A Delsarte–Yudin test of the axes through an eigenspace embedding of the Hoffman–Singleton graph as a ground state of −ln r on ℝP²⁷

N = 50 undirected axes in ℝ²⁸ act as classical particles. Two at an angle θ have the distance r = sin θ. The energy E sums −ln r over all 1225 pairs, and E₀ is its minimum. The candidate is the axes through the vertices of the Hoffman–Singleton graph, which is distance-regular with intersection array {7, 6; 1, 1}, projected on the eigenspace 2 of its adjacency matrix and normalized.

Bounds are rounded outwards (lower ones down, upper ones up). Unlike other decimals, differences from a bound (also as percentages) use its printed value.

A vertex has 7, 42 others at graph distances 1, 2. The eigenvalue equation for the inner products t_i at distance i reads 7t₁ = 2, 1 + 6t₂ = 2t₁, so they are 2/7, −1/14. Their squares sum to 25/14 over all vertices, which confirms the dimension 50/(25/14) = 28. For axes these inner products are squared.

With t = cos²θ, a pair has f(t) = −½ ln(1 − t). The zonal polynomials of ℝP²⁷ are P₁ = (28t − 1)/27, P₂ = (320t² − 60t + 1)/261, P₃ = (13056t³ − 5440t² + 480t − 5)/8091, … Decimals are calculated from unrounded values, and then rounded.
t | partners n | f | P₁ | P₂ | P₃
1/196 | 42 | 0.00255755 | −2/63 | 562/208887 | −0.00033258
4/49 | 7 | 0.0425789 | 1/21 | −471/69629 | 0.00062223
So E/N = ½ Σ n f = 0.202735. The candidate's structure factors S_k = 1 + Σ n P_k are S₁ = 0, S₂ = 10600/9947, S₃ = 0.99039, so it's a 1-design. Any configuration's S_k are sums of squares, and for h = Σ c_k P_k,
2E/N = 50c₀ − h(1) + Σ n (f − h) + Σ_(k≥1) c_k S_k.
A bound needs h ≤ f and c₁, c₂, … ≥ 0.

Interpolating f at its own 1/196, 1/196, 4/49, 4/49 gives Newton coefficients 0.00255755, 0.502564, 0.266319, 0.190743, and h = 0.0188525 + 0.534745 P₁ + 0.267752 P₂ + 0.118206 P₃. It proves E₀/N ≥ 0.0015, and misses the candidate by (c₂S₂ + c₃S₃)/2 ≈ 0.201.

With S₁ = 0 the 49 partners have the mean t = 11/686, so Jensen's inequality suggests a tangent nearby. At t = 1/50, f = 0.0101014 and f′ = 0.510204, so the tangent is h = 0.0181188 + 0.491983 P₁. The slack f − h = (t − 1/50)² f⁽²⁾(ξ)/2 is nonnegative, like every derivative of f. Hence E₀/N ≥ (50c₀ − h(1))/2 ≈ (50 × 0.0181188 − 0.5101)/2, and
0.19792 ≤ E₀/N ≤ 0.20274.

These bounds differ by 0.00482, which is 1.9% of the 0.259 saved over random positions. Of the slack, 24.9% comes from t = 1/196 and 75.1% from t = 4/49. The candidate is not a ground state: numerical descent reaches a verified E/N ≤ 0.19821, which is below the candidate's E/N by 0.00453, or 94% of the gap. So 0.19792 ≤ E₀/N ≤ 0.19821.